Raising a lower bound with T1 and T2 operators, a few at a time: one C=S bond and one lone pair of thioacetaldehyde with the three bonds at C2 each 32° out of plane

Thioacetaldehyde (C₂H₄S, SMILES CC=S, with its heavy atoms numbered from the left), with the three bonds at C2 each 32° out of plane. Bond lengths in Å: C2–S 1.61. We keep 6 electrons in 5 localized RHF/cc-pVDZ orbitals, and freeze the other 26. Filled in the mean field: 1 = σ(C2–S), 2 = π(C2–S), 3 = p(S). Empty: 4 = π*(C2–S), 5 = σ*(C2–S).

Let a_p and b_p remove an up and a down electron from orbital p, and E_pq = a_p†a_q + b_p†b_q. Then H = Σ h_pq E_pq + ½ Σ (pq|rs) (E_pq E_rs − δ_qr E_ps) is defined by these rounded integrals, with h_pq = h_qp and (pq|rs) = (qp|rs) = (rs|pq). Any others are set to zero. That can drop small repulsion integrals, apart from their mean field, which we add to h. With that and the rounding, this H is only a model of the active space. Energies are in millihartree.
h11 = −3193, h22 = −2382, h33 = −2309, h44 = −2172, h55 = −2079, h12 = 19, h13 = −9, h14 = 35, h15 = 10, h23 = −4, h24 = 58, h25 = −71, h45 = −58
(11|11) = 689, (11|22) = 456, (11|33) = 406, (11|44) = 439, (11|55) = 560, (22|22) = 412, (22|33) = 340, (22|44) = 411, (22|55) = 419, (33|33) = 476, (33|44) = 348, (33|55) = 384, (44|44) = 432, (44|55) = 427, (55|55) = 518
(12|12) = 50, (13|13) = 26, (14|14) = 17, (15|15) = 120, (23|23) = 13, (24|24) = 132, (25|25) = 24, (34|34) = 14, (35|35) = 21, (45|45) = 30
(11|13) = 4, (11|14) = −12, (11|15) = 47, (11|24) = 28, (11|25) = 23, (11|45) = 4, (22|12) = 3, (22|14) = 7, (22|15) = 26, (22|24) = 34, (22|25) = 14, (33|12) = −12, (33|14) = −7, (33|15) = −65, (33|24) = −78, (33|25) = 14, (33|45) = 13, (44|12) = 9, (44|14) = 5, (44|15) = 32, (44|24) = 38, (44|25) = 7, (55|13) = 3, (55|14) = −7, (55|15) = 51, (55|24) = 30, (55|25) = 11
(12|14) = 4, (12|15) = 16, (12|24) = 24, (12|45) = 30, (13|23) = −3, (13|35) = −20, (14|15) = 6, (14|24) = 11, (14|25) = 17, (14|45) = 3, (15|24) = 91, (15|45) = −11, (23|34) = −13, (24|25) = −6, (24|45) = −9, (25|45) = 3

E₀ is the lowest energy of this finite-basis H for N↑ = 3 up and N↓ = 3 down electrons. Write u_p = a_p†a_p and d_p = b_p†b_p for the occupations. ⟨H⟩ is linear in the moments, the expectation values of normal-ordered products, which make up the reduced density matrices (RDMs). As H is real, we can take the state to be real, so that a product and its adjoint have the same moment. We also average every state over exchanging up and down, so that ⟨d1⟩ = ⟨u1⟩ and so on. Minimizing ⟨H⟩ over all values of the moments that meet a chosen set of necessary conditions is a semidefinite program, and gives a lower bound (the variational 2-RDM method, or bootstrap).

The N-representability conditions that we impose are:
- Sum rules: ⟨(N↑ − 3)X⟩ = ⟨(N↓ − 3)X⟩ = 0, where X is 1, a_p†a_q or b_p†b_q.
- The square O†O has ⟨O†O⟩ ≥ 0 for every real combination O of the operators in a chosen basis, so that their moment matrix ⟨A†B⟩ is positive semidefinite. It has a block for each way of changing N↑ and N↓, up to exchanging them: a†a (with b†b and 1), a†b, aa, ba, a†a†, a†b†, a and a†. Complete blocks give the P (pair), Q (hole pair) and G (particle–hole) conditions.

For a cubic operator O, the three-body terms cancel in the anticommutator {O†, O} = O†O + OO†, which we take as its square. So ⟨{O†, O}⟩ ≥ 0 is one more condition on the same moments (Erdahl). Cubic operators in the basis get blocks of their own, with entries ⟨{A†, B}⟩. The blocks are a†aa (with b†ba) and b†aa, which if complete give the T2 condition, and aaa and baa, which give T1. As in the T2′ condition, block a†aa can also take linear operators L′ and L″, through ⟨(O + L′)†(O + L′) + (O + L″)(O + L″)†⟩ ≥ 0. We still write this as ⟨{O†, O}⟩, counting L′ and L″ among O's terms and marking them, as in a1′ and a1″.

This H is small enough to diagonalize, so we do that first. To make a trial state, we take the main kets of the exact lowest state, and optimize and round their amplitudes. This trial state, which we don't normalize, gives an upper bound. In its kets, pq creates the singlet pair a_p†b_q† + a_q†b_p†, and pp creates a_p†b_p†.
ψ = 500|11 22 33⟩ − 118|11 33 44⟩ − 29|22 33 55⟩ − 16|15 24 33⟩ − 12|11 22 44⟩ + 12|12 33 45⟩ + 11|33 44 55⟩ − 8|11 22 55⟩ − 8|11 33 55⟩ + 8|12 33 44⟩ − 6|11 25 33⟩ − 6|14 22 33⟩ − 3|22 33 44⟩ + 2|11 44 55⟩ + 2|14 33 55⟩ + 2|15 22 44⟩ − 2|22 33 45⟩ + 2|25 33 44⟩ + |11 24 55⟩
Its energy is U ≈ −9616.291, and its correlation energy, counted from its first ket, is 55. The orbitals hold 1.98, 1.88, 2.00, 0.12 and 0.02 electrons. By the gap we mean U minus the lower bound, and by a gain or loss a rise or fall of the lower bound. We also use E₀ to judge our progress and decide when to stop.

We start with every linear and quadratic operator in the basis. The bound is then −9618.446.

At each step we look for single operators or small groups that would rule out the current minimizer, and shortlist them, mainly by cheap estimates that use ψ. We try each candidate by solving again, and keep the one that raises the bound most per operator. Those that we show or work through are picked afterwards: the winner, and a sample that favours large gains and violations. Choices are made before rounding, and ties or very near ties are broken arbitrarily. Gains, losses and computed bounds follow from the rounded gaps, so a very small gain or loss shows as zero. Moments, matrix entries, weights and other diagnostics are each rounded from unrounded values, so they can disagree in the last digits, or show as zero when small. Numbers are computed in floating point unless they are called proved. Proved bounds are rounded outwards, and the windows between them come from the printed numbers, as do percentages. By the minimizer we mean the optimal moments, taken near their analytic centre if they aren't unique.

In tables, O combines the new operators, and perhaps some already in the basis, so that its square has a negative average at the minimizer.

Steps 1 to 6, showing only what we keep:
step | gap | add | O | ⟨{O†, O}⟩ | in ψ | gain
1 | 2.155 | b4†a4a1, b5†a5a1 | b5†a5a1 + 0.4 b4†a4a1 | −0.0019 | 0.00016 | 0.214
2 | 1.941 | b1†a4a1, b5†a5a4 | b5†a5a4 − 0.4 b1†a4a1 | −0.0015 | 0.00036 | 0.180
3 | 1.761 | b2†a2a1 | b2†a2a1 − b5†a5a1 − 0.3 b1†a4a1 | −0.0017 | 0.00028 | 0.080
4 | 1.681 | b2†a5a1, b2†a5a4, b4†a5a2 | b2†a5a1 + b4†a4a1 + 0.7 b4†a5a2 − 0.13 b2†a5a4 | −0.0025 | 0.00076 | 0.299
5 | 1.382 | b1†a5a2 | b2†a5a1 − 0.6 b1†a4a1 − 0.2 b1†a5a2 | −0.00038 | 0.00066 | 0.101
6 | 1.281 | b2†a4a2 | b1†a4a1 + b2†a4a2 − 0.8 b5†a5a4 | −0.00088 | 0.000083 | 0.086

The dual solution is a certificate: it writes ⟨H⟩ as the bound plus nonnegative terms, such as weighted squares. A term's slack is its value in ψ, so the slacks add up to the gap and show where the bound, or ψ, falls short. In a tight certificate, an operator's square can therefore have a large weight only if the operator nearly annihilates ψ. A certificate's split into squares isn't unique, so squares that we quote in different places can come from different splits.

Step 7. The gap is 1.195. We try 29 candidates.
Slack in each block or other part of the certificate, leaving out any that rounds to zero: a†a 0.63, a†b 0.04, ba 0.07, a†a† 0.10, a†b† 0.24, b†aa 0.12.
Terms with most slack, taking at most one from each block: the square of a1†a5 + b1†b5 + 0.57 a2†a4 − 1.15 + … with weight 255 has 0.33; the square of a1†b2† + a2†b1† + 0.35 a3†b3† + 0.09 a4†b5† + … with weight 131 has 0.08.
As a check, we then solve for each operator not yet in block b†aa, with these gains: b1†a2a1 → 0.021; b1†a3a1 → 0.003; b1†a5a1 → 0.006; b1†a3a2 → 0.000; b1†a4a2 → 0.022; b1†a4a3 → 0.000; b1†a5a3 → 0.003; b1†a5a4 → 0.023; b2†a3a1 → 0.016; b2†a4a1 → 0.018; b2†a3a2 → 0.005; b2†a5a2 → 0.013; b2†a4a3 → 0.007; b2†a5a3 → 0.005; b3†a2a1 → 0.002; b3†a3a1 → 0.007; b3†a4a1 → 0.002; b3†a5a1 → 0.001; b3†a3a2 → 0.004; b3†a4a2 → 0.003; b3†a5a2 → 0.002; b3†a4a3 → 0.004; b3†a5a3 → 0.011; b3†a5a4 → 0.012; b4†a2a1 → 0.017; b4†a3a1 → 0.008; b4†a5a1 → 0.039; b4†a3a2 → 0.009; b4†a4a2 → 0.022; b4†a4a3 → 0.002; b4†a5a3 → 0.007; b4†a5a4 → 0.007; b5†a2a1 → 0.066; b5†a3a1 → 0.001; b5†a4a1 → 0.007; b5†a3a2 → 0.000; b5†a4a2 → 0.005; b5†a5a2 → 0.008; b5†a4a3 → 0.000; b5†a5a3 → 0.001.
The best of these is also the best of our candidates. We keep b5†a2a1, which takes two electrons from σ(C2–S) and π(C2–S) and puts one into σ*(C2–S). To see why b1†a4a1 and b5†a2a1 go together, note that b1†a4a1|15 24 33⟩ = −b5†a2a1|11 22 33⟩ and b1†a4a1|12 33 45⟩ = b5†a2a1|11 22 33⟩. In ψ, |15 24 33⟩, |12 33 45⟩ and |11 22 33⟩ have amplitudes −16, 12 and 500, so they cancel in b1†a4a1 − 0.056 b5†a2a1. Its square averages to 0.0031 in ψ, against 0.0061 for b1†a4a1 alone.

Step 8. The gap is 1.129. We try 32 candidates, and show 5.
Gains from some candidates: b1†a2a1 → 0.018; b1†a5a4 → 0.019; b4†a5a1 → 0.024; b4†a3a2 → 0.010; b5a4a2 and b2a5a4 → 0.000.
A larger group can help where its members can't. So when progress is slow, we may also add many of a block's operators at once, and repeatedly drop those that the certificate needs least. Of the groups along the way that are small enough for one step (never over 14) and keep over 15% of the gain that the pruning starts with, we take the one that gains most per operator. Blocks that are hardly violated or lack fewer than four operators are left out. A dash means that the operators added gain too little to be worth pruning, or that pruning left no such group. In block a†aa the pruning starts from only 64 of the missing operators.
block | lowest eigenvalue if complete | missing operators | gain from all | group left by pruning | its gain | per operator
a†aa | −0.0035 | 185 | 1.062 | a1†a5a2, a2†a4a1, u2a4, u3a4, b1†b4a1, b1†b5a2, d1a4, b2†b4a2, d2a4, b4†b2a2, b5†b4a5, a4′ | 0.063 | 0.0053
b†aa | −0.0012 | 39 | 0.660 | b1†a2a1, b1†a5a1, b2†a4a1, b2†a5a2, b4†a5a1, b4†a4a2, b5†a5a2 | 0.299 | 0.043
baa | −0.0013 | 50 | 0.587 | b2a2a1, b4a2a1, b5a2a1, b3a3a1, b2a4a1, b4a4a1, b5a4a1, b5a5a1, b1a5a2, b2a5a2, b4a5a2, b1a5a4, b2a5a4, b4a5a4 | 0.148 | 0.011
We keep b1†a2a1, b1†a5a1, b2†a4a1, b2†a5a2, b4†a5a1, b4†a4a2 and b5†a5a2.

Step 9. The gap is 0.830. We try 31 candidates, and show 9.
Terms with most slack: the square of a1†a5 + b1†b5 + 0.48 a2†a4 − 0.84 + … with weight 310 has 0.29; the square of a1†b2† + a2†b1† + 0.25 a3†b3† + 0.17 a1†b1† + … with weight 180 has 0.09; the square of b4†a5a2 − 0.91 b2†a2a1 + 0.75 b4†a4a1 − 0.32 b2†a4a2 + … with weight 114 has 0.07.
The minimizer has ⟨u1a2†a3⟩ = 0.006 (0.000 in ψ; coefficient 0 in ⟨H⟩). For A = b5†a5a1, B = b2†a2a1, C = b2†a3a1 and D = b5†a2a1,
⟨{A†, A}⟩ = ⟨u5⟩ + ⟨u1u5⟩ − ⟨u1d5⟩ − ⟨u5d5⟩ = 0.00116
⟨{A†, B}⟩ = −⟨a2†b5†b2a5⟩ = 0.001253, ⟨{B†, B}⟩ = ⟨u2⟩ + ⟨u1u2⟩ − ⟨u1d2⟩ − ⟨u2d2⟩ = 0.00206
⟨{A†, C}⟩ = −⟨a2†b5†b3a5⟩ = 0.00010, ⟨{B†, C}⟩ = ⟨u1a2†a3⟩ − ⟨d2a2†a3⟩ = 0.00504, ⟨{C†, C}⟩ = ⟨u2⟩ + ⟨u1u3⟩ − ⟨u1d2⟩ − ⟨u2d3⟩ = 0.054
⟨{A†, D}⟩ = ⟨u1a2†a5⟩ − ⟨d5a2†a5⟩ = −0.0102, ⟨{B†, D}⟩ = ⟨a2†a5⟩ − ⟨d1a2†a5⟩ − ⟨d2a2†a5⟩ = 0.0109, ⟨{C†, D}⟩ = −⟨a2†b2†b5a3⟩ = 0, ⟨{D†, D}⟩ = ⟨u5⟩ + ⟨u1u2⟩ − ⟨u1d5⟩ − ⟨u2d5⟩ = 0.93
So O = A − 0.9B + 0.1C + 0.02D has ⟨{O†, O}⟩ = −0.00020, against 0.00065 in ψ.
Adding b2†a3a1 gains 0.036.
Gains from other candidates: b1†a4a2 → 0.008; b1†a5a4 → 0.027; b2†a4a3 → 0.012; b3†a3a1, b3†a4a2 and b3†a5a3 → 0.041; b3†a5a3 → 0.027; b4†a2a1 → 0.030; b4†a5a4 → 0.015; b5†a4a1 → 0.032.
We keep b2†a3a1, which takes two electrons from σ(C2–S) and p(S) and puts one into π(C2–S).

Step 10. The gap is 0.794. We try 30 candidates, and show 6.
The minimizer has ⟨u1d5⟩ = 0.00475 (0.00455 in ψ). For A = b1†a5a1, B = b2†a5a2, C = b1†a5a2 and D = b1†a5a4,
⟨{A†, A}⟩ = ⟨u1⟩ + ⟨u1u5⟩ − ⟨u1d1⟩ − ⟨u1d5⟩ = 0.001456
⟨{A†, B}⟩ = −⟨a1†b2†b1a2⟩ = −0.002824, ⟨{B†, B}⟩ = ⟨u2⟩ + ⟨u2u5⟩ − ⟨u2d2⟩ − ⟨u2d5⟩ = 0.00640
⟨{A†, C}⟩ = −⟨d1a1†a2⟩ + ⟨u5a1†a2⟩ = 0.00358, ⟨{B†, C}⟩ = ⟨a1†a2⟩ − ⟨d2a1†a2⟩ − ⟨d5a1†a2⟩ = −0.00353, ⟨{C†, C}⟩ = ⟨u1⟩ − ⟨u1d2⟩ − ⟨u1d5⟩ + ⟨u2u5⟩ = 0.056
⟨{A†, D}⟩ = −⟨d1a1†a4⟩ + ⟨u5a1†a4⟩ = 0.01235, ⟨{B†, D}⟩ = −⟨a1†b2†b4a2⟩ = 0.0008, ⟨{C†, D}⟩ = −⟨d1a2†a4⟩ + ⟨u5a2†a4⟩ = 0.001, ⟨{D†, D}⟩ = ⟨u1⟩ − ⟨u1d4⟩ − ⟨u1d5⟩ + ⟨u4u5⟩ = 0.93
So O = A + 0.4B − 0.04C − 0.014D has ⟨{O†, O}⟩ = −0.000034, against 0.000028 in ψ.
Adding b1†a5a4 gains 0.032.
Other candidates:
add | O | ⟨{O†, O}⟩ | in ψ | gain
b3†a3a1 | b1†a5a1 + 0.4 b2†a5a2 + 0.3 b3†a3a1 − 0.1 b5†a5a2 − 0.04 b1†a5a2 | −0.00016 | 0.000052 | 0.018
b3†a5a3 | b5†a5a1 − 0.4 b2†a2a1 + 0.3 b3†a5a3 + 0.2 b4†a4a1 + 0.02 b5†a2a1 | −0.00010 | 0.000046 | 0.029
b4†a2a1 | b4†a4a1 − 0.85 b2†a4a1 − 0.8 b2†a5a2 + 0.78 b4†a5a2 + 0.16 b4†a2a1 − 0.12 b2†a5a4 | −0.00034 | 0.00049 | 0.031
b4†a5a4 | b5†a5a4 − 0.5 b4†a5a4 − 0.15 b4†a4a1 + 0.13 b1†a5a2 + 0.08 b2†a4a1 − 0.025 b5†a2a1 | −0.000071 | 0.00022 | 0.016
b5†a4a1 | (no short one found with round coefficients and a sizeable violation) | – | – | 0.034
We keep b5†a4a1, which takes two electrons from σ(C2–S) and π*(C2–S) and puts one into σ*(C2–S).

Step 11. The gap is 0.760. We try 30 candidates, and show 10.
The minimizer has ⟨a1†a4†a5a2⟩ = −0.0164 (−0.0154 in ψ; coefficient −244 in ⟨H⟩, counting every term with this moment) and ⟨u4d4⟩ = 0.0562 (0.0536 in ψ). For A = b5†a5a2, B = b4†a4a2, C = b5†a4a1 and D = b1†a5a4,
⟨{A†, A}⟩ = ⟨u5⟩ + ⟨u2u5⟩ − ⟨u2d5⟩ − ⟨u5d5⟩ = 0.00633
⟨{A†, B}⟩ = −⟨a4†b5†b4a5⟩ = −0.00232, ⟨{B†, B}⟩ = ⟨u4⟩ + ⟨u2u4⟩ − ⟨u2d4⟩ − ⟨u4d4⟩ = 0.00150
⟨{A†, C}⟩ = ⟨a1†a4†a5a2⟩ = −0.01638, ⟨{B†, C}⟩ = −⟨a1†b4†b5a2⟩ = 0.00661, ⟨{C†, C}⟩ = ⟨u5⟩ + ⟨u1u4⟩ − ⟨u1d5⟩ − ⟨u4d5⟩ = 0.0584
⟨{A†, D}⟩ = −⟨a1†b2†b4a5⟩ = 0.0559, ⟨{B†, D}⟩ = ⟨a1†b2†b5a4⟩ = −0.0223, ⟨{C†, D}⟩ = ⟨a1†b1†b5a5⟩ = −0.0595, ⟨{D†, D}⟩ = ⟨u1⟩ − ⟨u1d4⟩ − ⟨u1d5⟩ + ⟨u4u5⟩ = 0.932
So O = A − 0.4B + 0.27C − 0.05D has ⟨{O†, O}⟩ = −0.00014, against 0.000077 in ψ.
Adding b1†a5a4 gains 0.051.
Gains from other candidates: b1†a4a2, b3†a2a1 and b4†a5a4 → 0.034; b2†a3a2 → 0.002; b2†a5a3 → 0.006; b3†a2a1, b3†a4a2 and b4†a5a4 → 0.027; b3†a3a1 → 0.021; b3†a4a1 → 0.008; b3†a4a2 → 0.006; b3†a4a3 → 0.008; b4†a2a1 → 0.032.
We keep b1†a5a4, which takes two electrons from π*(C2–S) and σ*(C2–S) and puts one into σ(C2–S).

Step 12. The gap is 0.709. We try 29 candidates, and show 7.
Slack by part: a†a 0.32, a†b 0.01, ba 0.04, a†a† 0.01, a†b† 0.22, b†aa 0.11.
(a) The minimizer has ⟨a1†b3†b5a3⟩ = 0.0008 (0.0000 in ψ; coefficient −80 in ⟨H⟩) and ⟨u4d4⟩ = 0.0560 (0.0536 in ψ). For A = b5†a5a1, B = b3†a5a3, C = b4†a4a1 and D = b5†a2a1,
⟨{A†, A}⟩ = ⟨u5⟩ + ⟨u1u5⟩ − ⟨u1d5⟩ − ⟨u5d5⟩ = 0.00130
⟨{A†, B}⟩ = −⟨a1†b3†b5a3⟩ = −0.00079, ⟨{B†, B}⟩ = ⟨u3⟩ + ⟨u3u5⟩ − ⟨u3d3⟩ − ⟨u3d5⟩ = 0.00156
⟨{A†, C}⟩ = −⟨a4†b5†b4a5⟩ = −0.00260, ⟨{B†, C}⟩ = 0, ⟨{C†, C}⟩ = ⟨u4⟩ + ⟨u1u4⟩ − ⟨u1d4⟩ − ⟨u4d4⟩ = 0.0066
⟨{A†, D}⟩ = ⟨u1a2†a5⟩ − ⟨d5a2†a5⟩ = −0.0104, ⟨{B†, D}⟩ = 0, ⟨{C†, D}⟩ = −⟨a2†b4†b5a4⟩ = −0.001, ⟨{D†, D}⟩ = ⟨u5⟩ + ⟨u1u2⟩ − ⟨u1d5⟩ − ⟨u2d5⟩ = 0.93
So O = A + 0.5B + 0.4C + 0.01D has ⟨{O†, O}⟩ = −0.00025, against 0.000028 in ψ.
Adding b3†a5a3 gains 0.052.
(b) The minimizer has ⟨u4⟩ = 0.0607 (0.0581 in ψ). For A = b1a5a4, B = b5a4a1 and C = b4a5a1,
⟨{A†, A}⟩ = 1 − ⟨u1⟩ − ⟨u4⟩ − ⟨u5⟩ + ⟨u1d4⟩ + ⟨u1d5⟩ + ⟨u4u5⟩ = 0.00188
⟨{A†, B}⟩ = −⟨a1†b5†b1a5⟩ = −0.00354, ⟨{B†, B}⟩ = 1 − ⟨u1⟩ − ⟨u4⟩ − ⟨u5⟩ + ⟨u1u4⟩ + ⟨u1d5⟩ + ⟨u4d5⟩ = 0.00658
⟨{A†, C}⟩ = ⟨a1†b4†b1a4⟩ = −0.00120, ⟨{B†, C}⟩ = ⟨a4†b5†b4a5⟩ = 0.00260, ⟨{C†, C}⟩ = 1 − ⟨u1⟩ − ⟨u4⟩ − ⟨u5⟩ + ⟨u1u5⟩ + ⟨u1d4⟩ + ⟨u4d5⟩ = 0.00115
So O = A + 0.8B − 0.7C has ⟨{O†, O}⟩ = −0.00024, against 0.000084 in ψ.
Adding b5a4a1, b4a5a1 and b1a5a4 gains 0.004, though none of them helps alone.
Gains from other candidates: b2†a5a3 → 0.005; b3†a3a1 → 0.030; b3†a5a1 → 0.003; b3†a5a4 → 0.009; b5a4a1 and b1a5a4 → 0.000.
We keep b3†a5a3, which takes two electrons from p(S) and σ*(C2–S) and puts one into p(S).

Step 13. The gap is 0.657. We try 30 candidates, and show 5.
add | O | ⟨{O†, O}⟩ | in ψ | gain
b3†a3a2 | b1†a2a1 − 0.55 b5†a5a2 + 0.3 b3†a3a2 − 0.05 b2†a4a1 | −0.000087 | 0.000011 | 0.009
b3†a4a2 | b4†a5a2 + 0.7 b4†a4a1 − 0.64 b2†a2a1 − 0.4 b3†a4a2 − 0.17 b2†a5a4 − 0.01 b1†a5a4 | −0.00021 | 0.00059 | 0.004
b4†a2a1 | b2†a4a1 − b4†a4a1 + 0.9 b2†a5a2 − 0.84 b4†a5a2 − 0.19 b4†a2a1 + 0.14 b2†a5a4 | −0.00025 | 0.00043 | 0.026
b5†a4a2 | b5†a5a2 − 0.3 b5†a4a2 − 0.25 b4†a4a2 + 0.24 b5†a4a1 − 0.05 b1†a5a4 − 0.04 b4†a5a2 | −0.000064 | 0.00014 | 0.029
b5a4a1, b2a5a2, b1a5a4 | b1a5a4 + 0.5 b5a4a1 + 0.05 b2a5a2 | −0.000092 | 0.000063 | 0.002
We keep b5†a4a2, which takes two electrons from π(C2–S) and π*(C2–S) and puts one into σ*(C2–S). Since b5†a4a2 takes an electron from the nearly empty π*(C2–S), and its adjoint takes an electron from the nearly empty σ*(C2–S), both nearly annihilate ψ, and its square averages to only 0.0012 there.

Step 14. The gap is 0.628. We try 30 candidates, and show 5.
add | O | ⟨{O†, O}⟩ | in ψ | gain
b3†a3a1 | b5†a5a1 − 0.7 b2†a2a1 − 0.5 b3†a3a1 + 0.3 b4†a4a1 + 0.1 b4†a5a2 + 0.02 b5†a2a1 | −0.00020 | 0.00021 | 0.017
b3†a5a1 | b2†a5a1 − 0.4 b3†a5a1 + 0.3 b1†a5a1 − 0.05 b4†a5a2 − 0.04 b2†a4a1 − 0.016 b5†a2a1 | −0.000044 | 0.00023 | 0.002
b3†a4a2 | b4†a5a2 − 0.7 b2†a2a1 + 0.7 b4†a4a1 − 0.4 b3†a4a2 − 0.17 b2†a5a4 − 0.01 b1†a5a4 | −0.00022 | 0.00060 | 0.004
b4†a2a1 | b1†a5a1 − 0.43 b2†a4a1 − 0.2 b3†a5a3 + 0.08 b4†a2a1 − 0.06 b1†a5a2 − 0.01 b1†a5a4 | −0.000071 | 0.000046 | 0.019
b4†a5a4 | b1†a5a1 − 0.4 b4†a5a4 + 0.2 b2†a5a2 − 0.05 b1†a5a2 − 0.02 b1†a5a4 | −0.000054 | 0.000045 | 0.027
We keep b4†a5a4, which takes two electrons from π*(C2–S) and σ*(C2–S) and puts one into π*(C2–S).

Step 15. The gap is 0.601. We try 41 candidates, and show 10.
(a) The minimizer has ⟨u4⟩ = 0.0601 (0.0581 in ψ). For A = b1a5a4, B = b5a4a1 and C = b2a5a2,
⟨{A†, A}⟩ = 1 − ⟨u1⟩ − ⟨u4⟩ − ⟨u5⟩ + ⟨u1d4⟩ + ⟨u1d5⟩ + ⟨u4u5⟩ = 0.00202
⟨{A†, B}⟩ = −⟨a1†b5†b1a5⟩ = −0.00360, ⟨{B†, B}⟩ = 1 − ⟨u1⟩ − ⟨u4⟩ − ⟨u5⟩ + ⟨u1u4⟩ + ⟨u1d5⟩ + ⟨u4d5⟩ = 0.00647
⟨{A†, C}⟩ = ⟨a1†b4†b2a2⟩ = −0.0029, ⟨{B†, C}⟩ = 0, ⟨{C†, C}⟩ = 1 − 2⟨u2⟩ − ⟨u5⟩ + ⟨u2u5⟩ + ⟨u2d2⟩ + ⟨u2d5⟩ = 0.056
So O = A + 0.5B + 0.05C has ⟨{O†, O}⟩ = −0.00011, against 0.000063 in ψ.
Adding b5a4a1, b2a5a2 and b1a5a4 gains 0.004, though none of them helps alone.
(b) The minimizer has ⟨a2†b3†b2a3⟩ = 0.0005 (0.0000 in ψ; coefficient 26 in ⟨H⟩). For A = b5†a5a1, B = b2†a2a1, C = b3†a3a1 and D = b5†a2a1,
⟨{A†, A}⟩ = ⟨u5⟩ + ⟨u1u5⟩ − ⟨u1d5⟩ − ⟨u5d5⟩ = 0.00131
⟨{A†, B}⟩ = −⟨a2†b5†b2a5⟩ = 0.001248, ⟨{B†, B}⟩ = ⟨u2⟩ + ⟨u1u2⟩ − ⟨u1d2⟩ − ⟨u2d2⟩ = 0.00200
⟨{A†, C}⟩ = −⟨a3†b5†b3a5⟩ = 0.00027, ⟨{B†, C}⟩ = −⟨a2†b3†b2a3⟩ = −0.00051, ⟨{C†, C}⟩ = ⟨u3⟩ + ⟨u1u3⟩ − ⟨u1d3⟩ − ⟨u3d3⟩ = 0.00123
⟨{A†, D}⟩ = ⟨u1a2†a5⟩ − ⟨d5a2†a5⟩ = −0.0103, ⟨{B†, D}⟩ = ⟨a2†a5⟩ − ⟨d1a2†a5⟩ − ⟨d2a2†a5⟩ = 0.0111, ⟨{C†, D}⟩ = −⟨a2†b3†b5a3⟩ = 0.0000, ⟨{D†, D}⟩ = ⟨u5⟩ + ⟨u1u2⟩ − ⟨u1d5⟩ − ⟨u2d5⟩ = 0.93
So O = A − 0.8B − 0.5C + 0.02D has ⟨{O†, O}⟩ = −0.00017, against 0.000066 in ψ.
Adding b3†a3a1 gains 0.013.
Gains from other candidates: b1†a3a1 → 0.001; b2†a3a2 → 0.001; b3†a4a1 → 0.003; b3†a5a1, b3†a5a2 and b5†a3a1 → 0.009; b3†a3a2 → 0.013; b3†a4a3 → 0.012; b4†a2a1 → 0.012; b4†a4a3 → 0.001.
We keep b3†a3a1, which takes two electrons from σ(C2–S) and p(S) and puts one into p(S).

Step 16. The gap is 0.588. We try 42 candidates, and show 4.
Terms with most slack: the square of a1†a5 + b1†b5 + 0.38 a2†a4 − 0.81 + … with weight 368 has 0.25; the square of a1†b2† + a2†b1† + 0.35 a1†b1† + 0.29 a2†b2† + … with weight 130 has 0.07.
add | O | ⟨{O†, O}⟩ | in ψ | gain
b1†a4a2 | (no short one found with round coefficients and a sizeable violation) | – | – | 0.009
b3†a5a1 | b2†a5a1 − 0.4 b3†a5a1 − 0.2 b3†a5a3 − 0.1 b1†a4a1 − 0.05 b4†a5a2 − 0.01 b5†a2a1 | −0.000033 | 0.00024 | 0.003
b3†a5a1, b3†a5a2, b5†a3a1 | b3†a5a1 + 0.2 b3†a5a3 − 0.06 b3†a5a2 − 0.02 b5†a3a1 | −0.00018 | 0.00074 | 0.008
b5a4a1, b4a5a1, b1a5a4 | b1a5a4 + 0.9 b5a4a1 − 0.8 b4a5a1 | −0.00021 | 0.000053 | 0.004
We keep b1†a4a2, which takes two electrons from π(C2–S) and π*(C2–S) and puts one into σ(C2–S). Since b1†a4a2 puts an electron into the nearly full σ(C2–S), and its adjoint puts an electron into the nearly full π(C2–S), both nearly annihilate ψ, and its square averages to only 0.0005 there. The new certificate has b1†a4a2 in the square of b1†a5a1 + 0.39 b2†a5a2 − 0.23 b4†a5a4 + 0.22 b4†a4a2 − 0.22 b1†a4a2 + …, with weight 262, and its cross terms with b1†a4a2 supply 25 of the coefficient 28 of ⟨d2a1†a4⟩ in ⟨H⟩.

Step 17. The gap is 0.579. We try 42 candidates, and show 4.
add | O | ⟨{O†, O}⟩ | in ψ | gain
b1†a5a3 | (no short one found with round coefficients and a sizeable violation) | – | – | 0.008
b3†a5a1 | b2†a5a1 − 0.9 b4†a5a1 − 0.6 b3†a5a1 − 0.07 b5†a4a1 − 0.05 b2†a4a1 − 0.02 b5†a2a1 | −0.00016 | 0.00065 | 0.002
b3†a5a1, b5†a3a1 | b3†a5a1 + 0.4 b3†a5a3 − 0.3 b2†a5a1 + 0.3 b4†a5a1 − 0.02 b5†a3a1 | −0.00022 | 0.0011 | 0.004
b5a4a1, b2a5a2, b1a5a4 | b1a5a4 + 0.6 b5a4a1 + 0.05 b2a5a2 | −0.00011 | 0.000040 | 0.004
We keep b1†a5a3, which takes two electrons from p(S) and σ*(C2–S) and puts one into σ(C2–S).

Step 18. The gap is 0.571. We try 36 candidates, and show 6.
add | O | ⟨{O†, O}⟩ | in ψ | gain
b1†a4a3, b3†a4a1, b3†a5a2 | b2†a5a1 − 0.8 b2†a2a1 + 0.6 b5†a5a1 + 0.3 b3†a4a1 + 0.1 b1†a4a3 + 0.08 b3†a5a2 | −0.000061 | 0.00028 | 0.009
b1†a4a3, b3†a4a1, b5†a3a2 | b1†a4a3 + 0.2 b3†a4a1 − 0.1 b1†a5a3 − 0.1 b2†a4a2 + 0.06 b5†a3a2 | −0.00016 | 0.00067 | 0.007
b3†a5a1 | b2†a5a1 − b3†a5a1 − 0.4 b5†a5a1 − 0.3 b1†a5a3 − 0.02 b5†a2a1 | −0.00036 | 0.0011 | 0.003
b3†a5a1, b3†a4a2, b3†a5a2 | b3†a5a1 + 0.3 b3†a4a2 + 0.2 b1†a5a3 − 0.06 b3†a5a2 | −0.00025 | 0.00050 | 0.017
b4†a2a1 | (no short one found with round coefficients and a sizeable violation) | – | – | 0.008
b5a4a1, b4a5a1, b1a5a4 | b1a5a4 + 0.9 b5a4a1 − 0.8 b4a5a1 | −0.00027 | 0.000053 | 0.005
We keep b4†a2a1, which takes two electrons from σ(C2–S) and π(C2–S) and puts one into π*(C2–S). Note that b2†a4a1|11 33 44⟩ = −b4†a2a1|11 22 33⟩. These kets have amplitudes −118 and 500 in ψ, so they cancel in b2†a4a1 − 0.24 b4†a2a1. Its square averages to 0.0026 in ψ, against 0.055 for b2†a4a1 alone.

Step 19. The gap is 0.563. We try 29 candidates, and show 3.
add | O | ⟨{O†, O}⟩ | in ψ | gain
b3†a5a1 | b2†a5a1 − 0.9 b3†a5a1 − 0.4 b5†a5a1 − 0.2 b1†a5a3 − 0.02 b5†a2a1 | −0.00036 | 0.00092 | 0.002
b3†a3a2 | (no short one found with round coefficients and a sizeable violation) | – | – | 0.009
b5a4a1, b4a5a1, b1a5a4 | b1a5a4 + 0.9 b5a4a1 − 0.8 b4a5a1 | −0.00018 | 0.000053 | 0.003
We keep b3†a3a2, which takes two electrons from π(C2–S) and p(S) and puts one into p(S).

Step 20. The gap is 0.554. We try 32 candidates, and show 7.
Gains from some candidates: b1†a3a1, b2†a3a2, b4†a4a3 and b5†a5a3 → 0.023; b3†a5a1 → 0.003; b3†a4a2 → 0.003; b3†a5a2 → 0.005; b3†a5a4 → 0.006; b4†a3a1 → 0.005; b2a4a1, b1a5a1, b4a5a1 and b3a5a3 → 0.007.
We again add many operators at once and prune them. In block a†aa the pruning starts from only 64 of the missing operators.
block | lowest eigenvalue if complete | missing operators | gain from all | group left by pruning | its gain | per operator
a†aa | −0.0025 | 185 | 0.490 | u1a4, a1†a5a2, u3a4, b1†b5a2, b2†b4a1, b2†b4a2, b2†b1a4, d2a4, d3a4, b4†b2a1, b4†b2a2, d4a4, a4′ | 0.011 | 0.0008
b†aa | −0.00087 | 21 | 0.085 | b1†a3a1, b2†a3a2, b2†a4a3, b3†a5a1, b3†a5a2, b3†a5a4, b4†a3a1, b4†a3a2, b4†a4a3, b5†a3a1, b5†a5a3 | 0.076 | 0.0069
baa | −0.00077 | 50 | 0.090 | b2a2a1, b3a3a1, b5a5a1, b5a5a2, b5a5a4 | 0.040 | 0.0080
We keep b2a2a1, b3a3a1, b5a5a1, b5a5a2 and b5a5a4.

Step 21. The gap is 0.514. We try 36 candidates, and show 2.
add | O | ⟨{O†, O}⟩ | in ψ | gain
b4a4a1, b3a5a1, b2a5a4 | b2a5a4 + 0.43 b4a4a1 + 0.4 b3a5a1 + 0.07 b2a2a1 + 0.01 b3a3a1 − 0.01 b5a5a4 | −0.000056 | 0.00031 | 0.008
b5a4a2 | b5a5a1 + 0.3 b5a4a2 − 0.06 b5a5a2 + 0.02 b3a3a1 + 0.01 b2a2a1 − 0.01 b5a5a4 | −0.000065 | 0.000050 | 0.013
We keep b5a4a2, which takes three electrons from π(C2–S), π*(C2–S) and σ*(C2–S).

At steps 2, 15, 16 and 21 we also tried adding many operators at once and pruning them, but got no better small group. With 35 operators added, the bound is −9616.792 and the gap is 0.501. We stop here, after trying two more steps and undoing them, because they gain little per operator. The first one's best candidate, b3†a5a4, would gain only 0.004. Adding many operators at once and pruning them gives no better small group.

Gains from completing one block: a†aa → 0.437; b†aa → 0.032; aaa → 0.000; baa → 0.037.
Completing every cubic block would leave a gap of 0.064.

A cheaper search takes the candidate with the highest score per operator at each step, without trying the others. Let −v be the lowest eigenvalue that the candidate's block would have at the minimizer, and s the average in ψ of that eigenvector's square. From the same start, each score picks up to 18 operators, and stops sooner if it finds no candidate that fits. These are its picks, and the gap after each:
By the violation v: b4†a4a1 and b5†a5a1 → 1.941; b2†a5a1 → 1.874; b2†a2a1 → 1.803; b5†a5a4 → 1.744; b1†a4a1 → 1.596; b2†a5a4 and b4†a5a2 → 1.382; b4†a5a1 → 1.324; b1†a5a2 → 1.203; b5†a2a1 → 1.155; b2†a4a2 → 1.105; b4†a4a2 → 1.064; b1†a2a1 → 0.994; b4†a2a1 → 0.926; b2†a3a1 → 0.897; b1†a5a1 and b4†a5a4 → 0.849.
By the relative violation v/(v + s): b3†b1a3 → 2.151; b3†b2a3 → 2.151; b3†b4a3 → 2.150; b3†b5a3 → 2.150; b3†a4a3 → 2.145; b3†a3a1 → 2.145; b3†a3a2 → 2.102; b3†a5a3 → 2.102; b1†a5a3 → 2.102; b4†a4a1 and b5†a5a1 → 1.913; b2†a5a1 → 1.856; b2†a2a1 → 1.780; b5†a2a1 → 1.724; b1†a4a1 → 1.699; b5†a5a4 → 1.554; b2†a4a2 → 1.425; b1†a5a2 → 1.264.
By their product v²/(v + s): b4†a4a1 and b5†a5a1 → 1.941; b2†a5a1 → 1.874; b2†a2a1 → 1.803; b2†a5a4 and b4†a5a2 → 1.617; b4†a5a1 → 1.550; b5†a2a1 → 1.401; b1†a5a2 and b5†a5a4 → 1.282; b1†a4a1 → 1.155; b2†a4a2 → 1.105; b4†a4a2 → 1.064; b1†a2a1 → 0.994; b4†a2a1 → 0.926; b1†a5a1 and b4†a5a4 → 0.887; b2†a5a2 → 0.852.
The search above, which also added many operators at once and pruned them, left 0.830 after 18 operators.

The sum-of-squares certificate for the conditions that we chose, rounded to rational numbers and verified in exact arithmetic, proves E₀ ≥ −9616.792. These are some of its main squares:
weight | operator | slack
389 | a1†a5 + 0.97 b1†b5 + 0.35 a2†a4 − 0.71 + … | 0.22
281 | a2†b2† + 0.24 a4†b4† + 0.16 a1†b2† + 0.16 a2†b1† + … | 0.05
269 | b1†a4a1 − 0.51 b5†a5a4 − 0.37 b5†a5a2 − 0.31 b2†a5a1 + … | 0.01
225 | b5†a5a1 − 0.81 b2†a2a1 − 0.21 b4†a5a4 − 0.16 b5†a5a2 + … | 0.02
187 | b5†a5a2 − 0.62 b1†a2a1 + 0.5 b4†a5a1 − 0.39 b2†a5a1 + … | 0.01
173 | b5†a5a4 − 0.91 b2†a4a2 − 0.71 b1†a2a1 + 0.68 b4†a4a2 + … | 0.01
Note that a2†b2†|11 33 44⟩ = a4†b4†|11 22 33⟩. These kets have amplitudes −118 and 500 in ψ, so they cancel in a2†b2† + 0.24 a4†b4†. Its square averages to 0.00037 in ψ, against 0.053 for a2†b2† alone.

With the trial state, we have proved −9616.792 ≤ E₀ ≤ −9616.290, a window of 0.502, or 0.91% of ψ's correlation energy. Our earlier diagonalization gave E₀ ≈ −9616.341, so the lower bound is off by 0.451 and the upper by 0.051.